Replacing the long-range repulsion in a C₁₂H₁₂ non-Kekulé diradical with one hexagon by a short-range lower bound

The molecule is C₁₂H₁₂, with the SMILES [CH2]C1=CC(=C)C(C=C)=C([CH2])C1=C. Its 12 carbons, numbered in that order, have one π orbital each, and the 12 bonds are 1–2–3–4–5, 6–7–8, 9–10, 11–12, 2–11, 4–6, 6–9 and 9–11. The Hamiltonian is H = −t Σ hᵢⱼ + U Σ nᵢ↑nᵢ↓ + Σ Vᵢⱼ(nᵢ − 1)(nⱼ − 1), where hᵢⱼ = Σσ (c†ᵢσ cⱼσ + h.c.) hops along a bond. Here t = 2.4 eV and U = 11.26 eV. The geometry is idealized as flat, with bonds of 1.4 Å, regular rings, radial bonds from the rings and 120° angles in the chains; 9–6–7–8 is trans. The last sum has each pair of atoms once. At r Å apart, Vᵢⱼ is Ohno's form U/√(1 + (Ur/14.4)²) rounded to 0.01 eV, which at the shortest distances gives 7.59 eV at 1.40 Å, 5.25 eV at 2.425 Å and 4.68 eV at 2.80 Å.

E₀ is the lowest energy of this finite Pariser–Parr–Pople model with 12 π electrons. How much of the repulsion can a short-range model keep, while staying below it as an operator?

Bounds are rounded outwards (lower ones down, upper ones up), and the uniform repulsion W is rounded down. Errors come from the printed numbers.

Up to one-body terms the repulsion is ½Σᵢⱼ Vᵢⱼnᵢnⱼ, with Vᵢᵢ = U. Some of its rows are:
atom 1: 11.26, 7.59, 5.25, 3.67, 2.87, 3.28, 2.51, 2.20, 3.67, 2.87, 5.25, 4.68
atom 2: 7.59, 11.26, 7.59, 5.25, 3.67, 4.68, 3.28, 2.77, 5.25, 3.67, 7.59, 5.25
atom 3: 5.25, 7.59, 11.26, 7.59, 5.25, 5.25, 3.67, 3.28, 4.68, 3.28, 5.25, 3.67
atom 4: 3.67, 5.25, 7.59, 11.26, 7.59, 7.59, 5.25, 4.68, 5.25, 3.67, 4.68, 3.28
atom 5: 2.87, 3.67, 5.25, 7.59, 11.26, 5.25, 4.68, 5.25, 3.67, 2.87, 3.28, 2.51
atom 6: 3.28, 4.68, 5.25, 7.59, 5.25, 11.26, 7.59, 5.25, 7.59, 5.25, 5.25, 3.67

Put xᵢ = nᵢ − 1, so that Σxᵢ = 0; all eigenvalues below are on such neutral vectors. If V − W is positive semidefinite on them, dropping ½x·(V − W)x can only lower the energy. This is Onsager's argument, and it leaves the repulsion W and a one-body potential. The simpler model's ground state, tried in the full H, also gives an upper bound. A uniform on-site W can be as large as V's least eigenvalue, 1.578 eV, whose charge pattern is (0.09, −0.35, 0.26, −0.36, 0.08, 0.45, −0.19, 0.05, −0.45, 0.15, 0.42, −0.15). With W = 1.57 eV, the dropped term's mean in H's numerical ground state is spread over V's eigenvectors as follows.

eigenvalue v | ⟨x²⟩ along it | ½(v − 1.57)⟨x²⟩
1.578 | 0.6764 | 0.003
2.129 | 0.6005 | 0.168
2.411 | 0.5860 | 0.246
3.008 | 0.5566 | 0.400
4.181 | 0.4710 | 0.615
4.785 | 0.3352 | 0.539
5.981 | 0.2654 | 0.585
7.091 | 0.1950 | 0.538
9.022 | 0.1597 | 0.595
13.668 | 0.0805 | 0.487
17.839 | 0.0610 | 0.496

A small semidefinite program then chooses, for each of three ranges, a W that is positive semidefinite on neutral vectors and makes that mean nearly least, and V − W ⪰ 0 is checked exactly after rounding. The longest-ranged W is not shown. The table has each entry where some W isn't 0.

atom or pair | V | W on-site | W up to one bond
1 | 11.26 | 5.51 | 5.28
2 | 11.26 | 0.25 | 3.84
3 | 11.26 | 3.39 | 4.32
4 | 11.26 | 1.07 | 4.64
5 | 11.26 | 3.82 | 4.04
6 | 11.26 | 1.94 | 4.00
7 | 11.26 | 1.13 | 3.95
8 | 11.26 | 4.43 | 5.48
9 | 11.26 | 0.07 | 4.26
10 | 11.26 | 5.15 | 5.92
11 | 11.26 | 1.64 | 3.98
12 | 11.26 | 2.72 | 4.89
1–2 | 7.59 | 0 | 1.42
2–3 | 7.59 | 0 | 1.30
2–11 | 7.59 | 0 | 1.08
3–4 | 7.59 | 0 | 1.72
4–5 | 7.59 | 0 | 1.62
4–6 | 7.59 | 0 | 1.46
6–7 | 7.59 | 0 | 1.04
6–9 | 7.59 | 0 | 1.23
7–8 | 7.59 | 0 | 1.72
9–10 | 7.59 | 0 | 1.82
9–11 | 7.59 | 0 | 1.18
11–12 | 7.59 | 0 | 1.33

Each interacting model's energy is certified by Barta's inequality in Lieb's cone of spin-reflection-positive states, in about 16 s. The best determinant found, with Sᶻ = 1, gives −22.938 eV, which is 1.353 eV above the last row's upper bound. Errors are measured from that bound, as shares of this correlation energy.

W | largest eigenvalue of V − W | dropped term's mean in H's state | Σ⟨nᵢ↑nᵢ↓⟩ in the simpler model | E₀ ≥ | E₀ ≤ | lower bound's error
none (Hartree) | 17.84 | 7.803 | degenerate | −34.092 | – | 724%
uniform on-site | 16.27 | 4.672 | 2.51 | −29.906 | −23.055 | 415%
on-site | 15.35 | 3.223 | 2.26 | −28.068 | −23.573 | 279%
up to one bond | 11.31 | 1.571 | 2.15 | −26.021 | −24.094 | 128%
up to two bonds | 9.61 | 0.997 | 2.09 | −25.376 | −24.185 | 80%
all of V | 0.00 | 0.000 | 1.99 | −24.292 | −24.291 | –

Cutting V off in the fluctuations x, while keeping the one-body potential, isn't safe. Taking U alone or U and the bonds' Vᵢⱼ as W leaves least eigenvalues of −9.68 and −11.32 eV in V − W, and gives energies of about −14.118 and −29.274 eV, the first of which is above E₀.